Proving the ground-state spin of a seven-site cluster with 12 bonds as the repulsion varies

The seven sites have one orbital each, and the 12 bonds are 1–2–…–7, 1–3, 1–4, 1–6, 2–4, 2–6 and 3–6. The Hamiltonian is H = −t Σ hᵢⱼ + U Σ nᵢ↑nᵢ↓, where hᵢⱼ = Σσ (c†ᵢσ cⱼσ + h.c.) hops along a bond. Here t = 1, so energies are in units of t.

E(S) is the finite model's lowest energy with six electrons and total spin S. Which spin is lowest at each point of 3 ≤ U ≤ 16?

Lower bounds are rounded down, intervals where the spin is proved are rounded inwards, and those that contain a crossing outwards. Percentages come from the printed intervals.

The one-electron levels are −3.866, −0.789, −0.414, 0.655, 1 (twice) and 2.414, so six free electrons close a shell below a gap of 1.069. Values on a grid prove nothing in between, but each E is a minimum of functions linear in U, and so is concave. It therefore lies above the chord through any two lower bounds, between their points, and below the straight line ⟨H(U)⟩ of any one trial state, whose slope is that state's number of doubly occupied sites. The lower bounds below come from verified Cholesky factorizations (the numbers of multiplets are 490 for S = 0 and 588 for S = 1; 1.6 s in all), and the lines from the lowest state at each point, rounded upwards.

U | E(0) ≥ | line above E(0) | E(1) ≥ | line above E(1) | other spins ≥
3 | −6.7843 | −9.1419 + 0.786U | −6.3497 | −8.0074 + 0.5526U | −5.6637
5 | −5.5439 | −7.9467 + 0.4806U | −5.4621 | −7.2217 + 0.352U | −4.9707
6 | −5.1189 | −6.7302 + 0.2686U | −5.1453 | −6.8531 + 0.2847U | −4.7154
7 | −4.8759 | −6.4148 + 0.2199U | −4.8876 | −6.5189 + 0.2331U | −4.5062
8 | −4.6754 | −6.1377 + 0.1829U | −4.6753 | −6.221 + 0.1933U | −4.3337
9 | −4.5075 | −5.8944 + 0.1542U | −4.4982 | −5.9573 + 0.1622U | −4.1902
10 | −4.3651 | −5.68 + 0.1315U | −4.3489 | −5.7241 + 0.1376U | −4.0696
12 | −4.1372 | −5.3214 + 0.0987U | −4.1120 | −5.3339 + 0.1019U | −3.8794
14 | −3.9633 | −5.035 + 0.0766U | −3.9338 | −5.0236 + 0.0779U | −3.7372
16 | −3.8267 | −4.802 + 0.061U | −3.7958 | −4.7731 + 0.0611U | −3.6274

The lines above E(0) from U = 14 and 16 meet at U ≈ 14.936, at a height of −3.8909. The nearest rival chord, under E(1), is at −3.8692 there and clears both ends too, so S = 0 on that whole interval. Between U = 5 and 6, the chord under E(1) minus the line −7.9467 + 0.4806U above E(0) goes from 0.0816 to −0.0822, which gives S = 0 from 5 up to 5.49. Between U = 7 and 8, the chord under E(0) minus the line −6.5189 + 0.2331U above E(1) goes from 0.0113 to −0.0213, which gives S = 1 from 7 up to 7.34. The points were chosen one at a time, each near the middle of a long stretch that was still open. Using every interval's chords and the lines from its two ends, they decide this much:

point added | proved | share of the range left open
3 and 16 | S = 0 on (3, 3.73) and (15.78, 16) | 93%
8 | S = 0 on (3, 3.96) and (15.39, 16) | 88%
12 | S = 0 on (3, 3.96), (11.41, 13.27) and (14.33, 16) | 65%
6 | S = 0 on (3, 4.12), (11.41, 13.27) and (14.33, 16); S = 1 on (5.91, 6.41) | 60%
10 | S = 0 on (3, 4.12), (9.5, 13.27) and (14.33, 16); S = 1 on (5.91, 6.41) | 46%
5 | S = 0 on (3, 5.49), (9.5, 13.27) and (14.33, 16); S = 1 on (5.82, 6.41) | 34%
7 | S = 0 on (3, 5.49), (9.5, 13.27) and (14.33, 16); S = 1 on (5.82, 7.34) | 27%
9 | S = 0 on (3, 5.49), (8.64, 13.27) and (14.33, 16); S = 1 on (5.82, 7.34) | 21%
14 | S = 0 on (3, 5.49) and (8.64, 16); S = 1 on (5.82, 7.34) | 13%

The singlet and the triplet cross somewhere in 5.49 ≤ U ≤ 5.82. The triplet and the singlet cross somewhere in 7.34 ≤ U ≤ 8.64. At U = 8 their lines' slopes are 0.1933 and 0.1829, so raising U favours the singlet.